Bottom of the lowest band, from local energies, in a rectangular lattice with plane group pm

A particle in the infinite continuum has H = −∇² + V, where

V = 0.05 C₁ + 0.05 C₂ + 0.05 C₃
C₁ = cos y
C₂ = sin y
C₃ = cos x sin y

The coordinates are the phases bᵢ·r of the cell's reciprocal basis, so ∇² = ∂x² + 0.5∂y², with energies in units of ħ²b₁²/2m. Reciprocal vectors G = (h, j) have integer entries, and |G|² = h² + 0.5j². Bound the least energy E₀, which is measured from V's mean.

Bounds are rounded outwards (lower ones down, upper ones up). Percentages come from the printed numbers.

Term by term V ≥ −(0.05×1 + 0.05×1 + 0.05×1) = −0.15, and subdividing the cell proves V ≥ v = −0.112. To improve on E₀ ≥ −0.112, write H = (∇ + ∇S)†·(∇ + ∇S) + ε, with S real and periodic. Here ε = V + ∇²S − |∇S|² is the local energy of exp(−S). The first term is nonnegative and annihilates exp(−S), so min ε ≤ E₀ ≤ max ε (Barta).

Build S from C₁, C₂ and C₃. Each symmetrized wave C below has −∇²C = tC, so its coefficient in ∇Cᵢ·∇Cⱼ is that in CᵢCⱼ times (tᵢ + tⱼ − t)/2.

wave | t | size at most
C₁ | 0.5 | 1
C₂ | 0.5 | 1
C₃ | 1.5 | 1
C₄ = cos x | 1 | 1
C₅ = cos 2y | 2 | 1
C₆ = sin 2y | 2 | 1
C₇ = cos x cos 2y | 3 | 1
C₈ = cos x sin 2y | 3 | 1
C₉ = cos 2x | 4 | 1
C₁₀ = cos 2x cos 2y | 6 | 1

C₁² = 1/2 + (1/2) C₅, so |∇C₁|² = 1/4 − (1/4) C₅
C₁C₂ = (1/2) C₆, so ∇C₁·∇C₂ = −(1/4) C₆
C₁C₃ = (1/2) C₈, so ∇C₁·∇C₃ = −(1/4) C₈
C₂² = 1/2 − (1/2) C₅, so |∇C₂|² = 1/4 + (1/4) C₅
C₂C₃ = (1/2) C₄ − (1/2) C₇, so ∇C₂·∇C₃ = (1/4) C₄ + (1/4) C₇
C₃² = 1/4 − (1/4) C₅ + (1/4) C₉ − (1/4) C₁₀, so |∇C₃|² = 3/8 − (1/8) C₅ − (1/8) C₉ + (3/8) C₁₀

For S = s₁C₁ + s₂C₂ + s₃C₃, ε has mean −0.25 s₁² − 0.25 s₂² − 0.375 s₃², and its terms include C₁ times 0.05 − 0.5 s₁, C₂ times 0.05 − 0.5 s₂ and C₃ times 0.05 − 1.5 s₃.

The coefficients 0.1, 0.1 and 1/30 would make ∇²S cancel V. Tuned for a term-by-term estimate, S = 0.1 C₁ + 0.1 C₂ + 0.033 C₃ gives
ε = −0.005408375 + 0.0005 C₃ − 0.00165 C₄ + 0.000136125 C₅ + 0.005 C₆ − 0.00165 C₇ + 0.00165 C₈ + 0.000136125 C₉ − 0.000408375 C₁₀.
The waves add up to at most 0.011131 in size, so E₀ ≥ −0.01654.

Tuned for the true minimum, S = 0.092 C₁ + 0.087 C₂ + 0.034 C₃ gives
ε = −0.00444175 + 0.004 C₁ + 0.0065 C₂ − 0.001 C₃ − 0.001479 C₄ + 0.00036825 C₅ + 0.004002 C₆ − 0.001479 C₇ + 0.001564 C₈ + 0.0001445 C₉ − 0.0004335 C₁₀.
At (π/2, 3π/2), ε ≈ −0.01189, and subdivision proves −0.01270 ≤ ε ≤ 0.0078 everywhere.

Since min ε is concave in S, it can be maximized numerically, and then proved by subdivision. The listed waves join S in order of their terms' sizes in the last ε above. The shortfall is measured from the upper end of −0.0053755 ≤ E₀ ≤ −0.0053754, which Ritz's method and a Schur complement give in 481 fully symmetric functions (the ground state is positive, so it has that symmetry).

waves in S | rounded coefficients of C₁, C₂, C₃ | E₀ ≥ | relative shortfall | time
C₁, C₂ and C₃ | 0.093, 0.088, 0.034 | −0.01251 | 133% | 24 ms
+ C₆, C₈ | 0.098, 0.095, 0.034 | −0.00856 | 59% | 25 ms
+ C₄, C₇, C₁₀ | 0.099, 0.099, 0.033 | −0.00586 | 9.0% | 50 ms
+ C₅, C₉ | 0.099, 0.099, 0.033 | −0.00575 | 7.0% | 39 ms
+ 10 more from the previous row's ε | 0.099, 0.100, 0.033 | −0.005411 | 0.66% | 70 ms
+ 20 more from the previous row's ε | 0.099, 0.100, 0.033 | −0.005400 | 0.46% | 0.2 s

Add one wave to C₁, C₂ and C₃ and optimize again, for six of the seven others. C₄ with a rounded coefficient of −0.0030 gives E₀ ≥ −0.01013 (removing 33% of the shortfall), C₆ with 0.0029 gives −0.00873 (53%), C₇ with −0.00059 gives −0.01231 (2.8%) and C₈ with 0.0011 gives −0.01031 (31%). C₅ and C₁₀ each remove little or nothing.

Second-order perturbation theory gives −0.05²×(1/2)/0.5 − 0.05²×(1/2)/0.5 − 0.05²×(1/4)/1.5 ≈ −0.005417, which is provably too low, by about 0.77% of |E₀|.